Diffusion coefficient of a generalized exclusion process with up to 3 particles a site

Each site of an infinite chain holds 0 to 3 particles. Strings of adjacent sites change at these rates:
10 ⇌ 01: 1 both ways
11 ⇌ 02: 3/2 forward, 3 back
12 ⇌ 03: 4 forward, 2 back
20 ⇌ 11: 3 forward, 3/2 back
21 ⇌ 12: 1 both ways
22 ⇌ 13: 16 forward, 4 back
30 ⇌ 21: 2 forward, 4 back
31 ⇌ 22: 4 forward, 16 back
32 ⇌ 23: 1 both ways
In equilibrium the sites are independent, and 0, 1, 2, 3 have probabilities 1/13, 2/13, 2/13, 8/13. Particles are conserved, so there is no gap: if nothing else is conserved, hydrodynamics predicts that a wave of small wave number k relaxes at the rate Dk². Bound the Green–Kubo coefficient D.

Bounds are rounded outwards (lower ones down, upper ones up). Percentages come from the printed bounds, and the one after “at least” is rounded down.

The density is 30/13, and the particle number's variance per site is χ = 166/169. By the Varadhan–Spohn formula, Dχ is the infimum of ΣPc(d + δG)². The sum is over the forward moves, of probability P, rate c and particle displacement d, and δG is the change in any weighted count G of local patterns. G = 0 gives Dχ ≤ (2/169) + (4/169)(3/2) + (4/169)(4) + (2/169)(3) + (4/169) + (4/169)(16) + (8/169)(2) + (16/169)(4) + (16/169) = 194/169, so D ≤ 97/83.

Upper bounds. Let N count a pattern, with * for any site. Scaling one count optimally removes b²/A, where b = ΣPc·d·δG and A = ΣPc·δG². For G = N(13) − N(31), the flux Pc, in units of 1/28561, splits by (d, δG) as (1, −2): 320, (1, −1): 3872, (1, 0): 17970, (1, 1): 10496, (1, 2): 128. The distinct gains from a pattern of up to 2 sites that contains no 0, alone or less its mirror image:
G | b | A | D ≤
N(12) | −212/2197 | 0.3337 | 1.141
N(13) | 240/2197 | 0.8767 | 1.155
N(23) | −160/2197 | 0.6017 | 1.160
N(12) − N(21) | −424/2197 | 0.5372 | 1.099
N(13) − N(31) | 480/2197 | 0.5658 | 1.083
N(23) − N(32) | −320/2197 | 0.6218 | 1.134
Together, N(13) − N(31), N(23) − N(32) and N(12) − N(21) have A = [[16160,−13856,−13504], [−13856,17760,13312], [−13504,13312,15344]]/28561 and b = (480/2197, −320/2197, −424/2197). The weights −A⁻¹b = (−0.453, −0.256, 0.183) remove b·A⁻¹b, and give D ≤ 1.070.

Lower bounds. Take other reversible rates a, of either sign, on the same moves, such that forward minus backward rates in a window equal h(window less its last site) − h(window less its first). Then ΣPa·δG = 0 for every G, and Cauchy–Schwarz gives Dχ ≥ (ΣPad)²/Σ(Pa²/c).
With each rule padded to 2 sites, take a = −10 for 10→01, −1 for 11→02, 14 for 12→03, −2 for 20→11, 22 for 21→12, 68 for 22→13, 7 for 30→21, 17 for 31→22, 9 for 32→23. Then h = −10[1] − 2[2] + 7[3], where brackets test a pattern. So Dχ ≥ (860/169)²/(18424/507), and D ≥ 0.7254.

Optimizing over all patterns, or all such rates, within a window:
sites | independent choices of a | D ≥ | D ≤ | seconds
2 | 3 | 0.7256 | 1.070 | 0.01
3 | 3 | 0.7256 | 1.041 | 0.07
4 | 24 | 0.9842 | 1.035 | 1
5 | 78 | 0.9908 | – | 1

So 0.9908 ≤ D ≤ 1.035, a width of 4.3% of the upper bound. The uncorrelated estimate G = 0 is too high by at least 12%. With the same rates at other densities (a on 4 sites, G on 3):
density | bound from G = 0 | D ≥ | D ≤
222/917 | 1.010 | 0.9456 | 0.9494
54/59 | 0.9528 | 0.7719 | 0.8270
690/241 | 1.370 | 1.306 | 1.312
17838/6013 | 1.276 | 1.261 | 1.263